Bose–Bose mixture on the strained honeycomb lattice at filling 3/4 + 1/4

Each site of the infinite strained honeycomb lattice (zigzag chains, joined by vertical bonds) holds any number of bosons a and b, with n = n_a + n_b. A site has 2 zigzag bonds and 1 vertical bond.
H = −Σ_zigzag K_ij − 3 Σ_vertical K_ij + Σ u_i, with K_ij = a_i†a_j + ½b_i†b_j + h.c. and u = 10n_a(n_a − 1) + 10n_b(n_b − 1) + 40n_a n_b.
Bound e, the lowest energy per site at mean density ⟨n_a⟩ = 3/4 and ⟨n_b⟩ = 1/4.

Bounds and percentage ranges are rounded outwards (lower ends down, upper ends up). Gaps and other percentages come from the printed numbers.

Anderson's bound writes H as a sum of overlapping cluster Hamiltonians h, each at least its lowest level. A chemical potential handles the density: replacing u by v = u − 0.86n_a − 2.34n_b shifts e by −1.23. Each h conserves N = Σ n, so small N can be diagonalized (levels at or near the minimum are rounded down, to certified floors). For the tail of large N, h is bounded by a sum of one-site floors, since K_ij ≤ κ_i + κ_j with κ = n_a + ½n_b, and minimizing over the composition gives u ≥ 10n² − 10n. Of the coefficients of n_a and n_b, the lower is used for n.
A zigzag bond has h = −K₁₂ + 0.2(v₁ + v₂). On |a, a⟩, |a², 0⟩ (symmetrized) it is [−0.344, −2; −2, 3.656]. For N = 0…2 the lowest levels, with their (N_a, N_b), are 0, −1.1721 (1, 0), −1.1725 (2, 0). For whole n the floor is 2n² − 3.172n ≥ 3n − 4.344 on each end, so h ≥ 3N − 8.688, which is at least 0.312 from N = 3 on.
A vertical bond has 3 times the h of a zigzag bond.
So e ≥ 1.23 − 1.1725 + 1/2 × (−3.5175) ≥ −1.702.

For the star of bonds around a site, let h be 0.7u − 5.53n_a − 6.26n_b at the centre, plus the mean of 0.07u − 0.03n_a − K over its 2 zigzag neighbours, plus 0.23u − 1.36n_a − 1.68n_b − 1.5K for its vertical neighbour. For N = 0…8 the lowest levels, with their (N_a, N_b), are 0, −6.399 (0, 1), −8.2 (0, 2), −8.256 (0, 3), −8.2578 (0, 4), −7.904 (5, 0), −7.281 (6, 0), −6.299 (7, 0), −5.017 (8, 0). For whole n the floor is 7n² − 15.03n ≥ 1.6n − 9.63 on the centre, 0.35n² − 0.865n ≥ 1.6n − 4.26 on each of 2 tips and 2.3n² − 5.16n ≥ 1.6n − 4.46 on one tip, so h ≥ 1.6N − 22.61, which is at least −8.21 from N = 9 on. The stars add up to H with u replaced by u − 6.92n_a − 7.94n_b, so e ≥ 7.175 − 8.2578 ≥ −1.083.

Trial states bound e from above. The best Gutzwiller product of one-site states that was found without phase separation has probabilities P(0), P(1), … ≈ 0.038, 0.925, 0.037, <0.001, … with |⟨a⟩| = 0.40 and |⟨b⟩| = 0.15. From its unrounded amplitudes, on-site energy 0.795 and hopping −0.869 give e ≤ −0.074. Products of clusters of 2 sites, holding all the vertical bonds, give −0.678. Separating the species, each at density 1, in a Mott state dressed with particle–hole pairs, gives 3/4 × (−0.977) + 1/4 × (−0.265), or e ≤ −0.799.

In the table, a cluster's bonds first have equal weights within a class, each with its share of its ends. Then each u, n_a, n_b and bond gets its own weight. The chemical potential is optimized for every entry. Sectors up to the listed N (lower for a row's smaller clusters) are certified one by one, on symmetric states, which hold the lowest level by Perron–Frobenius. Gaps from the reweighted bounds to −0.799 are relative to T = 1.45, the size of the retained hopping energy in the phase-separated state.
clusters | sites | N ≤ | states in the largest sector | e ≥ (equal) | e ≥ (reweighted) | gap | seconds
bonds | 2, 2 | 18 | 50 | −1.701 | −1.701 | 62% | 2
pairs of adjacent bonds of one class + vertical bonds | 3, 2 | 6 | 52 | −1.587 | −1.513 | 49% | 0.3
stars | 4 | 8 | 653 | −1.162 | −1.083 | 20% | 2

Once averaged over the lattice's symmetries, a state has the same ⟨n⟩, ⟨u⟩ and ⟨K⟩ throughout each class, and reweighting exploits that. The optimum of the equally weighted stars has these uncertified averages:
part | averages | its best share of the class's u or K
α: 1 site of degree 3 | ⟨n⟩ = 1.00, ⟨u⟩ = 1.31 | 0.70
β: 2 sites of degree 1 | ⟨n⟩ = 1.00, ⟨u⟩ = 0.50 | 0.07
γ: 1 site of degree 1 | ⟨n⟩ = 1.00, ⟨u⟩ = 1.11 | 0.23
2 zigzag bonds α–β | ⟨K⟩ = 0.68 | 1.00
1 vertical bond α–γ | ⟨K⟩ = 1.05 | 1.00
After reweighting, ⟨u⟩ = 1.15 on sites, ⟨K⟩ = 0.75 on zigzag bonds and ⟨K⟩ = 0.99 on vertical bonds. Leaving the weights of n or of u unoptimized gives −1.115 or −1.162. With all weights free, also making equivalent sites agree on every P(n) up to n = 4 adds nothing visible. At the reweighted optimum (−1.083) the 4-site cluster has N = 4. Thus −1.083 ≤ e ≤ −0.799, and the Gutzwiller bound is too high by 50% to 70% of T.

With the hopping scaled by s, using reweighted stars:
s | e ≥ | Gutzwiller e ≤
1/4 | −0.060 | 0.000
1/2 | −0.252 | 0.000
3/4 | −0.593 (limited by the tail) | 0.000
5/4 | −1.702 | −0.404
3/2 | −2.421 | −0.899
2 | −4.060 | −2.179
As e is concave in s, the true hopping energy at s = 1 is at least (−2.421 + 0.799)/0.5 = −3.244 and at most (−0.799 + 0.252)/0.5 = −1.094.